Two protons and two neutrons in the 0h11/2 shell with a delta force: bounds on the lowest I = 2, T = 0 level

Two protons and two neutrons occupy one j = 11/2 orbit, a finite basis of 24 states. In MeV,
H = −2 n₀ − 1.02 n₁ − 0.49 n₂ − 0.42 n₃ − 0.26 n₄ − 0.32 n₅ − 0.16 n₆ − 0.3 n₇ − 0.11 n₈ − 0.35 n₉ − 0.06 n₁₀ − 0.66 n₁₁,
where n_J counts the pairs of angular momentum J = 0, …, 11 (isospin 1 for even J, 0 for odd). The pair energies are those of an attractive contact force, scaled and rounded. Bound E, the lowest of the seven levels with total spin I = 2 and isospin T = 0.

Bounds are rounded outwards (lower ones down, upper ones up), and the certificate's collected terms down. Gaps and percentages come from the printed numbers.

⟨H⟩ depends only on the mean n_J ≥ 0, so minimizing it under any conditions that every state obeys bounds E from below. There are 4·3/2 = 6 pairs, so E ≥ 6·(−2) = −12. Written as a sum over pairs, T² fixes Y = n₀ + n₂ + n₄ + n₆ + n₈ + n₁₀ at T(T + 1)/2 + 3·4·2/8 = 3. Likewise I² fixes X = 2 n₁ + 6 n₂ + 12 n₃ + 20 n₄ + 30 n₅ + 42 n₆ + 56 n₇ + 72 n₈ + 90 n₉ + 110 n₁₀ + 132 n₁₁ at I(I + 1) + 4·2·j(j + 1) = 6 + 286 = 292. These sum rules give −8.27, at n₀ = 3, n₁ = 4/5 and n₁₁ = 11/5.

The square of the rank-k multipole operator (k = 2, …, 11) can't be negative. Recoupled into pairs, it is G_k = 4 + 2 Σ R_k(J) n_J ≥ 0, with R_k(J) = −12(−1)^J{11/2 11/2 J; 11/2 11/2 k} (a 6j symbol). The isovector one (k ≥ 1) is G′_k = 12 + 2 (Σ_(J even) − 3 Σ_(J odd)) R_k(J) n_J ≥ 0. The SO(5) quasi-spin Casimir gives n₀ = [(4 − v)(26 − v)/4 + t(t + 1)]/12 at seniority v and reduced isospin t. State counting allows (v, t) = (2, 1) and (4, 0), with n₀ = 7/6 and 0, so n₀ ≤ 7/6.

Of these 22 inequalities the minimum violates seven. Each step imposes the violated one that raises the bound most. Only the closest runners-up are named, and bounds come from the unrounded minima.
1. Imposing n₀ ≤ 7/6 gives E ≥ −5.54, at n₀ = 7/6, n₁ = 23/26, n₂ = 11/6 and n₁₁ = 55/26. In its place, G₇ (which was −2.3) would give −7.07, G₅ (which was −2.6) would give −7.21 and G₉ (which was −1.6) would give −7.44.
2. G₃ = 4 − (6006 n₀ + 4998 n₁ + 3198 n₂ + 1006 n₃ − 1058 n₄ − 2450 n₅ − 2730 n₆ − 1722 n₇ + 294 n₈ + 2358 n₉ + 2574 n₁₀ − 2178 n₁₁)/3003 is −0.224 there. Imposing G₃ ≥ 0 gives E ≥ −5.50, at n₀ = 7/6, n₁ ≈ 0.905, n₂ ≈ 1.64, n₄ ≈ 0.193 and n₁₁ ≈ 2.09.
Now all 22 hold. For a certificate, subtract the conditions with rounded multipliers, collect terms, and give all 6 pairs the lowest coefficient:
H ≥ H − 1.36 (7/6 − n₀) − 0.165 G₃ − 0.432 (Y − 3) + 0.000261 (X − 292)
≥ −1.027 − 0.742 n₀ − 0.745 n₁ − 0.745 n₂ − 0.362 n₃ − 0.745 n₄ − 0.447 n₅ − 0.732 n₆ − 0.380 n₇ − 0.508 n₈ − 0.197 n₉ − 0.322 n₁₀ − 0.746 n₁₁
≥ −1.027 − 6·0.746 ≥ −5.51. The unrounded certificate, which isn't printed, proves the stronger −5.50.
Leaving out one group at a time, the linear program falls to −6.67 without seniority and to −5.54 without the odd-rank G_k, and can spare the G′_k or the even-rank G_k.

Trial states in this sector bound E from above. One of greatest G₂, with n_J ≈ 0.77, 0.59, 1.74, 0.36, 0.46, 0.05, 0.03, 0.002, 0.0006, 0.0006, 4×10⁻⁶, 2.00, gives E ≤ −4.60. The best I = 2, T = 0 vector in 245 determinants (20 ms), with n_J ≈ 1.05, 0.47, 1.45, 0.32, 0.32, 0.15, 0.11, 0.09, 0.04, 0.17, 0.03, 1.79, gives E ≤ −4.85. The best vector's excess of 0.66 MeV over −5.51 comes from the certificate's terms (multiplier times value in the unrounded state), led by 0.165·0.980 for G₃ (25%), 1.36·0.115 for (7/6 − n₀) (24%), 0.384·0.319 for n₃ (19%), 0.549·0.170 for n₉ (14%) and 0.299·0.153 for n₅ (7%).

For O of the form a†a†a† (T1) or a†a†a (T2), the three-body terms of O†O + OO† ≥ 0 cancel, which leaves 61 matrix conditions on the n_J, of size ≤ 12. Step 2 violates nine, above all T2 at rank 13/2 and isospin 1/2. That one implies −19 n₀ + 78 n₁ − 12 n₂ + 134 n₃ + 12 n₄ + 71 n₅ + 21 n₆ + 47 n₇ + 25 n₈ + 30 n₉ + 31 n₁₀ − 22 n₁₁ ≥ 0, where step 2 has −15, and this cut alone gives −5.47. With all 61, a minimum (uncertified) has n_J ≈ 1.17, 0.92, 1.29, 0.04, 0.46, 0.02, 0.00, 0.03, 0.00, 0.00, 0.08, 1.98.
conditions | E ≥ | gap | time
sum rules | −8.27 | 117% | <1 ms
linear program | −5.50 | 22% | 3 ms
+ T1 | −5.50 | 22% | 30 ms
+ T2 | −5.38 | 18% | 80 ms
Gaps to the upper bound are shares of the 2.93 MeV of binding below −1.92, the mean energy of all T = 0 states. So −5.38 ≤ E ≤ −4.85 MeV, with the lower bound from the T2 row, whose own certificate isn't printed.

For 4 nucleons and I = 2, each isospin has its own value of Y, and so its own two lower bounds and upper bound:
T | levels | linear program | + T1, T2 | E ≤
0 | 7 | −5.50 | −5.38 | −4.85
1 | 5 | −4.63 | −4.52 | −3.54
2 | 3 | −2.64 | −2.57 | −2.48
This proves that T = 0 lies lowest, by at least 0.33 MeV.